Random springs in a harmonic hexagonal diamond lattice: the zero-point energy

Atoms of mass 1 on the infinite hexagonal diamond lattice (puckered honeycomb layers, joined by axial bonds) have one displacement x each. A site has 3 layer bonds and 1 axial bond. A bond costs ½K(x_i − x_j)², with K = 2 (layer) and 1 (axial). Independently, with probability 2/3, each axial bond has its stiffness multiplied by 4.
Bound the quantum ground-state energy per atom, e, with ħ = 1.

Bounds and ranges, including those in percent, are rounded outwards (lower ends down, upper ends up). Gaps and other percentages come from the printed bounds.

Let ξ = 1 or 4 be the factor on an axial bond's stiffness, so that ξ_k = ⟨ξᵏ⟩ = 3, 11, 43, 171. With D the force-constant matrix in mass-weighted coordinates, e = ½ tr √D per atom. This is 1.268771 to 1.268847 if every ξ = 1, and 1.513067 to 1.513159 if every ξ = 4. It is jointly concave in the ξ's and, as a trace norm, jointly convex in their square roots. By Jensen's inequality, the uniform crystal with ξ = 3 gives e ≤ 1.4405, and that with ξ = 25/9 = ⟨√ξ⟩² gives e ≥ 1.4232. Raising one ξ lowers D^(−1/2), and with it the slope of e in any other, so e is also concave in the probability. Two pure domains thus give e ≥ 1/3 × 1.268771 + 2/3 × 1.513067 ≥ 1.4316.

At most μ₀ = 1 mode per atom can have ω > 0. The moments μ_k = tr Dᵏ per atom are sums over closed walks on the springs. Staying on one has the weight K(1/m_i + 1/m_j), and stepping to another at the same atom ±K/m. Using one axial bond j times brings a factor ξ_j:
μ₁ = 6 + ξ₁ = 9
μ₂ = 48 + 12ξ₁ + 2ξ₂ = 106
μ₃ = 432 + 144ξ₁ + 36ξ₂ + 4ξ₃ = 1432
μ₄ = 4128 + 1728ξ₁ + 528ξ₂ + 24ξ₁² + 96ξ₃ + 8ξ₄ = 20832

Now 2e sums ω over the modes, and μ_k sums ω²ᵏ. By Hölder's inequality, e ≤ ½√(μ₀μ₁) ≤ 1.5000 and e ≥ ½√(μ₁³/μ₂) ≥ 1.3112. Polynomials that are nonnegative for ω ≥ 0 and have no odd power beyond ω, summed over the modes, do better:
(ω − 2)²(ω − 4)²(ω² + 12ω + 44) = ω⁶ − 48ω⁴ + 1200ω² − 3456ω + 2816 ≥ 0, so 6912e ≤ 2816μ₀ + 1200μ₁ − 48μ₂ + μ₃, or e ≤ 1.4410.
ω(ω − 3)²(ω − 4)²(61ω³ + 854ω² + 4309ω + 8232) = 61ω⁸ − 3194ω⁶ + 64621ω⁴ − 762480ω² + 1185408ω ≥ 0, so 2370816e ≥ 762480μ₁ − 64621μ₂ + 3194μ₃ − 61μ₄, or e ≥ 1.3984.

Such polynomials with n double roots need the moments up to μ_2n, and the best roots are Gauss nodes. The moments are exact, from an expansion in the fluctuations of ξ with the listed number of terms.
n | μ_2n/μ_(2n−1) | terms | e ≥ | e ≤ | gap/upper bound | seconds from n − 1 to n
2 | 14.5 | 31 | 1.407 | 1.440 | 2.3% | 0.003
3 | 15.6 | 122 | 1.4241 | 1.4345 | 0.72% | 0.004
4 | 16.2 | 419 | 1.4287 | 1.4331 | 0.31% | 0.004
5 | 16.6 | 1448 | 1.43048 | 1.43259 | 0.15% | 0.01
6 | 17.0 | 4712 | 1.43124 | 1.43241 | 0.082% | 0.02
8 | 17.4 | 50011 | 1.43183 | 1.43227 | 0.031% | 0.3
10 | 17.7 | 516641 | 1.432025 | 1.432220 | 0.014% | 4
11 | 17.9 | 1660760 | 1.432072 | 1.432210 | 0.0096% | 16
In all, 1.432072 ≤ e ≤ 1.432210.

The random mixture lies 0.02% to 0.05% above two pure domains. At other probabilities, with n = 10:
probability | μ₁ | μ₂ | e ≥ | e ≤ | excess over domains
0.1 | 7.3 | 68.6 | 1.293303 | 1.293508 | 0.001% to 0.024%
0.25 | 7.75 | 78.5 | 1.330164 | 1.330371 | 0.01% to 0.04%
0.5 | 8.5 | 95 | 1.391373 | 1.391573 | 0.02% to 0.05%
0.75 | 9.25 | 111.5 | 1.452309 | 1.452500 | 0.01% to 0.04%
0.9 | 9.7 | 121.4 | 1.488750 | 1.488934 | 0.001% to 0.020%